Weighted clusters for the Kitaev model in a field on the honeycomb lattice, h = 0.1

Spins 1/2 with Pauli matrices σ = (X, Y, Z) sit on the infinite honeycomb lattice. Its 2D cell has two sites (A1, A2), and A2(−1,0) is A2 shifted by (−1,0) cells. Each cell's three bonds are equivalent, with K = 1: x-bond A1–A2; y-bond A1–A2(−1,0); z-bond A1–A2(0,−1).
H = Σ K σᵞᵢσᵞⱼ − h Σ (Xᵢ + Yᵢ + Zᵢ) counts each bond once, with h = 0.1. Here γ is the bond's own axis. Bound the ground-state energy per site, e.

Bounds are rounded outwards (lower ones down, upper ones up), and the levels in the term-by-term sum down; a tiny safety margin can shift even round values. Gaps and percentages come from the printed numbers.

Let k be the mean of ⟨σᵞσᵞ⟩ over the bonds and m that of ⟨X + Y + Z⟩ over the sites. Then e = 1.5 k − 0.1 m. A symmetry that permutes the bonds' axes permutes X, Y and Z with them, by a rotation that includes time reversal if the permutation is odd. One bond is diagonal in Bell states, with levels −1, −1, 1, 1. X + Y + Z is ±√3. Term by term, e ≥ −(3/2) × 1 − 0.1733 = −1.6733.

Any state bounds e from above. These repeat a unit along the given cell vectors, perhaps with commuting or disjoint gates on top, so that interval arithmetic can evaluate them on the infinite lattice.
optimized unit | repeated by | e ≤
two unentangled spins | (1,0) (0,1) | −0.5074
two spins with 3 commuting gates exp(−iθSᶻSᶻ), one a bond, in local axes | (1,0) (0,1) | −0.7240
one 16-site cluster | (3,−2) (1,2) | −0.7465
one 16-site cluster joined by four 4-site gates | (3,−2) (1,2) | −0.7616

For Anderson's cluster bound, spread one cell's total couplings, 3 for k and −0.2 for m, over the matching terms in a cluster, to make an operator W. Averaged over its symmetry copies, ⟨W⟩ = 2e in the ground state, so e ≥ λ/2 for its lowest eigenvalue λ. The weights can be tuned, and other terms added with weights that cancel over equivalent places, since neither changes that average. These are five of 18 clusters tried with tuned weights, each the best trade-off of bound and simplicity in its size range, except II, picked as a weaker contrast:
I, A1 with its three neighbours: A1, A2, A2(−1,0), A2(0,−1)
II, a hexagon: A1, A2, A1(1,0), A2(1,−1), A1(1,−1), A2(0,−1)
III, A1 with two of its three neighbours and four further sites: A1, A2(−1,0), A2(0,−1), A1(1,−1), A1(−1,1), A1(−1,0), A1(0,−1)
IV, a hexagon with two of its six neighbours: A1, A2, A1(1,0), A2(1,−1), A1(1,−1), A2(0,−1), A1(0,−1), A1(2,−1)
V, a hexagon with four of its six neighbours: A1, A2, A1(1,0), A2(1,−1), A1(1,−1), A2(0,−1), A1(0,1), A2(1,−2), A1(0,−1), A1(2,−1)

The table has certified lower bounds on e, with the number of free weights in brackets. The gap is from a row's best bound to the best trial state's energy, relative to that energy's magnitude, 0.7616.
cluster | sites | bonds | equal weights | tuned weights | added one- and two-site terms | added three-site terms | gap | seconds
I | 4 | 3 | −0.9506 | −0.9294 (1) | −0.8707 (4) | none free | 14% | 0.1
II | 6 | 6 | −1.0060 | none free | −1.0024 (3) | none free | 32% | 0.2
III | 7 | 6 | −0.9257 | −0.9000 (5) | −0.8533 (81) | not run | 12% | 2
IV | 8 | 8 | −0.9251 | −0.8890 (7) | −0.8533 (116) | not run | 12% | 5
V | 10 | 10 | −0.9120 | −0.8718 (11) | not run | not run | 14% | 5
On III, tuned weights close 16% of the gap from −0.9257 and added one- and two-site terms 28%. The 4 sites of I beat the 6 of II by 0.1317.

Number the sites of V from 1 to 10. Each row's terms share its weight evenly.
for | terms | equal weight | mean in a ground state of that W | tuned weight
k | 1–2, 2–3 | 0.6 | −0.515 | 0.457
k | 1–6, 3–4 | 0.6 | −0.566 | 0.637
k | 2–7 | 0.3 | −0.648 | 0.165
k | 4–5, 5–6 | 0.6 | −0.391 | 1.019
k | 4–10, 6–9 | 0.6 | −0.693 | 0.513
k | 5–8 | 0.3 | −0.819 | 0.209
m | 1, 3 | −0.04 | 0.911 | −0.033
m | 2 | −0.02 | −0.746 | −0.02
m | 4, 6 | −0.04 | −0.680 | −0.057
m | 5 | −0.02 | −0.683 | −0.033
m | 7 | −0.02 | 1.420 | −0.01
m | 8 | −0.02 | 1.149 | −0.021
m | 9, 10 | −0.04 | 1.323 | −0.026
Equal weights let k be −0.819 on 5–8 but −0.391 on the equivalent 4–5. Tuning gives these two terms the weights 0.21 and 0.51, and both means become −0.557 in a mixture of the tuned W's lowest states. With these rounded weights, interval Cholesky factorization proves W ≥ −1.7435, so e ≥ −0.8718.

The best lower bound is the table's entry for III with added one- and two-site terms, whose certificate isn't printed. So −0.8533 ≤ e ≤ −0.7616, which is 0.2542 to 0.3459 below the unentangled state's −0.5074. Diagonalizing 16 sites with periods (3,−2) (1,2) gives an uncertified −0.7955.
uncertified mean | optimum of cluster III | best trial state | difference × coefficient in e
k | −0.5625 | −0.5022 | 0.0905
m | 0.0949 | 0.0829 | 0.0012
The last column adds up to 0.0917, which is cluster III's gap.

Retuning cluster IV, without added terms, at other values of h gives these bounds, beside its uncertified means:
h | e ≥ | k | m
0.3 | −0.9920 | −0.54 | 0.60
0.5 | −1.1308 | −0.49 | 0.79
0.9 | −1.5264 | −0.32 | 1.17
Used as a trial state at another h, the original ground state has energy e + (−m)(h − 0.1), which can't be below that row's bound. Since e ≤ −0.7616, h = 0.5 gives m ≤ (−1.1308 + 0.7616)/(−0.4) ≤ 0.923.